Dicke model of 2 + 50 + 20 qubits

Qubits with Pauli matrices X, Y, Z form groups of N = 2, 50 and 20, and Σₛ sums over group s. They couple to an untruncated mode through q = a + a† and yₛ = ΣₛXᵢ/√Nₛ. In units of a's quantum,
H = a†a + 0.125Σ₁Zᵢ + 0.5Σ₂Zᵢ + 2Σ₃Zᵢ + 0.25qy₁ + 0.5qy₂ + 0.6qy₃.
Enclose the ground energy E over all spin sectors, and ⟨q²⟩.

Bounds are rounded outwards (lower ones down, upper ones up), and product states' energies are rounded up. Gaps come from the printed numbers.

With |A|² = A†A, a†a = |a − a†|²/4 + q²/4 − 1/2, so the commuting coordinates x = (q, y₁, y₂, y₃) have the potential xᵀKx/4, with K = [1, 0.5, 1, 1.2; 0.5, 0, 0, 0; 1, 0, 0, 0; 1.2, 0, 0, 0]. The qubits' splittings are Δ = 0.25, 1, 4. If each group were an oscillator (Holstein–Primakoff), the squared frequencies would be the eigenvalues of diag(1, 0.25, 1, 4)(K + diag(0, 0.25, 1, 4)), so z⁴ − 18.0625z³ + 27.3025z² + 5.1825z − 1.36 = 0 and z ≈ −0.298, 0.152, 1.83, 16.4. A negative root means that ⟨X⟩ = 0 is unstable at large N, so there is no estimate. A product state with ⟨X⟩ = 0.997, 0.789, 0.52, and each mode in its best Gaussian state, gives E ≤ −70.1332. Ritz's method on 1911 permutation-symmetric states about it gives E ≤ −70.2313, a gain of C ≈ 0.0981.

From below, subtract |A|²/4 for one operator A on each mode and each qubit, as if the ground state were a Gaussian in x.
For a: A = (a − a†) + 0.787q + 1.267y₁ + 0.836y₂ + 0.29y₃. Its commutator leaves (0.787 − 1)/2 = −0.1065.
For a qubit of group 1: A = −icY + 1.787(X − y₁/√2) + (0.045q + 0.621y₁ − 0.078y₂ − 0.004y₃)/√2. Its own X has the weight 1.787 + (0.621 − 1.787)/2 = 1.204, so c = 0.25/1.204 ≈ 0.20764 makes the commutator supply 0.125Z. In the sum over the group, Σ(X − y/√N)² = N − y² and its cross terms cancel, so the group costs 2(c² + 1.787²)/4 ≤ 1.6183.
For a qubit of group 2: A = −icY + 1.277(X − y₂/√50) + (0.408q − 1.078y₁ + 0.954y₂ − 0.03y₃)/√50. Its own X has the weight 1.277 + (0.954 − 1.277)/50 = 1.27054, so c = 1/1.27054 ≈ 0.787067, and the cost is 50(c² + 1.277²)/4 ≤ 28.1276.
For a qubit of group 3: A = −icY + 2.166(X − y₃/√20) + (0.458q − 0.185y₁ − 0.099y₂ + 2.144y₃)/√20. Its own X has the weight 2.166 + (2.144 − 2.166)/20 = 2.1649, so c = 4/2.1649 ≈ 1.84766, and the cost is 20(c² + 2.166²)/4 ≤ 40.5271.
Let W's rows be the linear forms in x that end each A. What is left of K is
K + diag(0, 1.787², 1.277², 2.166²) − WᵀW = [0.002378, −0.00052, 0.001688, 0.002238; −0.00052, 0.00613, −0.000677, −0.000646; 0.001688, −0.000677, 0.005832, −0.001876; 0.002238, −0.000646, −0.001876, 0.009804].
That is positive semidefinite, with the nonzero pivots 0.0024, 0.0060, 0.0046, 0.0051, so E ≥ −0.1065 − 1.6183 − 28.1276 − 40.5271 = −70.3795.

With more digits, and with parts of W left out:
restriction | lower bound | gap/C | time
no x in the mode's A (adiabatic) | −70.634 | 4.1 | 20 ms
W diagonal | −72.642 | 25 | 20 ms
no q in the qubits' A | −70.639 | 4.2 | 20 ms
no y in the mode's A | −70.631 | 4.1 | 20 ms
no restriction | −70.3451 | 1.2 | 20 ms

Re-optimized squares give H + 0.01q² ≥ −69.5749 and H − 0.01q² ≥ −71.2368. Subtracting E ≤ −70.2313 and dividing shows 65.64 ≤ ⟨q²⟩ ≤ 100.55 in the ground state, where a's vacuum has 1.

With one thing changed, and C taken afresh in each row:
change | product state's ⟨X⟩ | its energy | oscillator estimate | E | gap/C
mode–qubit couplings × 0.25 | 0, 0, 0 | −65.2500000 | −65.2660776 | [−65.2660461, −65.2660393] | 4.2e-4
× 0.5 | 0, 0, 0 | −65.25000 | −65.32560 | [−65.32423, −65.32405] | 0.0024
× 0.75 | 0.898, 0.2, 0.096 | −65.344 | unstable | [−65.556, −65.535] | 0.11
× 1.5 | 1, 0.969, 0.88 | −110.020 | unstable | [−110.174, −110.051] | 4.0
× 2 | 1, 0.991, 0.961 | −180.091 | unstable | [−180.202, −180.103] | 8.3
each N × 4 | 0.997, 0.789, 0.52 | −280.532 | unstable | [−280.739, −280.630] | 1.1
each N × 20 | 0.997, 0.789, 0.52 | −1402.664 | unstable | [−1402.869, −1402.762] | 1.1